Barta's bound for the Heisenberg model on a 16-site fragment of the honeycomb lattice

For 16 spins 1/2, H = Σ Sᵢ·Sⱼ over 17 bonds: 1–2, 1–3, 2–4, 3–5, 4–6, 5–6, 5–8, 6–9, 7–8, 8–11, 9–10, 9–12, 11–12, 11–14, 12–15, 13–14, 15–16. Bound the lowest energy E with total Sᶻ = 0, and the step from E to the lowest energy with Sᶻ = 1.

Bounds are rounded outwards (lower ones down, upper ones up) unless marked “about”. Errors and the step's range come from the printed bounds.

Rotating the sublattice {1,4,5,7,9,11,13,15} by π about z (Marshall) makes every exchange element −1/2, so E ≥ min Hψ/ψ for any ψ > 0 on the 12,870 configurations with 8 spins down. By Lieb–Mattis the ground state has spin (8 − 8)/2 = 0, so E is its energy. If a counts antiparallel bonds, ψ = 1 has Hψ/ψ = 4.25 − a. As a is at most 17 and averages 17×2×8×8/(16×15) = 136/15, −12.75 ≤ E ≤ −4.816.

Take ψ = tᵃ with t = 1.35. Exchanging an antiparallel bond's spins adds −½t^(the change in a) to the diagonal energy. The worst configuration at each a:
a | configurations | down spins of the worst | Hψ/ψ
17 | 2 | {1,4,5,7,9,11,13,15} | −4.25 − ½(2t⁻¹ + 5t⁻² + 4t⁻³ + 6t⁻⁴) ≥ −8.079
16 | 4 | {1,4,5,7,9,11,14,15} | −3.75 − ½(t + t⁻¹ + 7t⁻² + 3t⁻³ + 4t⁻⁴) ≥ −7.928
15 | 30 | {2,3,6,7,9,11,13,15} | −3.25 − ½(3 + 4t⁻¹ + 5t⁻² + 2t⁻³ + t⁻⁴) ≥ −8.161
14 | 120 | {2,3,6,7,9,11,14,15} | −2.75 − ½(t + 4 + 3t⁻¹ + 5t⁻² + t⁻³) ≥ −8.112
13 | 374 | {1,4,5,7,9,12,13,15} | −2.25 − ½(t⁴ + 2t + 2 + 5t⁻² + 2t⁻³ + t⁻⁴) ≥ −8.190
12 | 922 | {2,3,4,8,10,11,13,15} | −1.75 − ½(t³ + t² + 4 + 5t⁻¹ + t⁻²) ≥ −8.018
11 | 1658 | {2,3,6,7,9,12,13,15} | −1.25 − ½(t⁴ + 2t² + 2t + 1 + 2t⁻¹ + 3t⁻²) ≥ −8.148
10 | 2152 | {1,3,4,7,9,12,13,15} | −0.75 − ½(t⁴ + t³ + t² + 2t + 3 + t⁻¹ + t⁻²) ≥ −8.047
9 | 2550 | {1,4,6,7,9,12,13,15} | −0.25 − ½(2t⁴ + 2t² + 2t + 2 + t⁻²) ≥ −8.019
8 | 2250 | {1,2,3,7,9,12,13,15} | 0.25 − ½(t⁴ + t³ + 3t² + 2t + 1) ≥ −7.225
7 | 1514 | {1,3,5,6,9,12,13,15} | 0.75 − ½(2t⁴ + t³ + 2t² + 2t) ≥ −6.975
6 | 860 | {1,2,7…12} | 1.25 − ½(2t⁴ + 2t³ + 2t²) ≥ −6.355
5 | 346 | {1,3,5,6,9,10,13,14} | 1.75 − ½(2t⁴ + 2t³ + t²) ≥ −4.944
4 | 78 | {1,3,5…10} | 2.25 − ½(2t⁴ + t³ + t²) ≥ −3.213
3 | 6 | {1…6,13,14} | 2.75 − ½(2t⁴ + t³) ≥ −1.802
2 | 4 | {1…8} | 3.25 − ½(2t⁴) ≥ −0.072
So E ≥ −8.190. Raising t worsens the row a = 13, and lowering it a = 15. Numerically, those values of a hold 20% and 14% of the true state's weight.

For comparison, H is the sum of the stars of 1, 2 and 3 bonds around {1,4,5,7,9,11,13,15}, with the minima −(1 + 2)/4, −(2 + 2)/4 and −(3 + 2)/4, so E ≥ −2×0.75 − 3×1 − 3×1.25 = −8.25.

The eigenvector certifies −7.26724 ≤ E ≤ −7.26723. Barta's and Rayleigh's bounds, each optimized, with parameters counted after symmetry and errors relative to that upper end:
  tᵃ (1 parameter): −8.180 (13%) and −6.756 (7.0%)
  a factor per bond (10 parameters, 0.1 s): −7.816 (7.6%) and −7.050 (3.0%)
  + pairs at distance 2 (22 parameters, 0.4 s): −7.690 (5.8%) and −7.127 (1.9%)
  + all pairs (56 parameters, 1 s): −7.469 (2.8%) and −7.240 (0.37%)
Rayleigh's best t is about 1.615, and at its unrounded value Barta's bound is about −12.5.

With 7 spins down, such functions give [−7.226, −6.927]. So by them alone the singlet–triplet gap lies between −7.226 + 7.24 = 0.014 and −6.927 + 7.469 = 0.542. That sector's eigenvector certifies [−6.95032, −6.95031], and the two eigenvectors narrow the difference to [0.31691, 0.31693].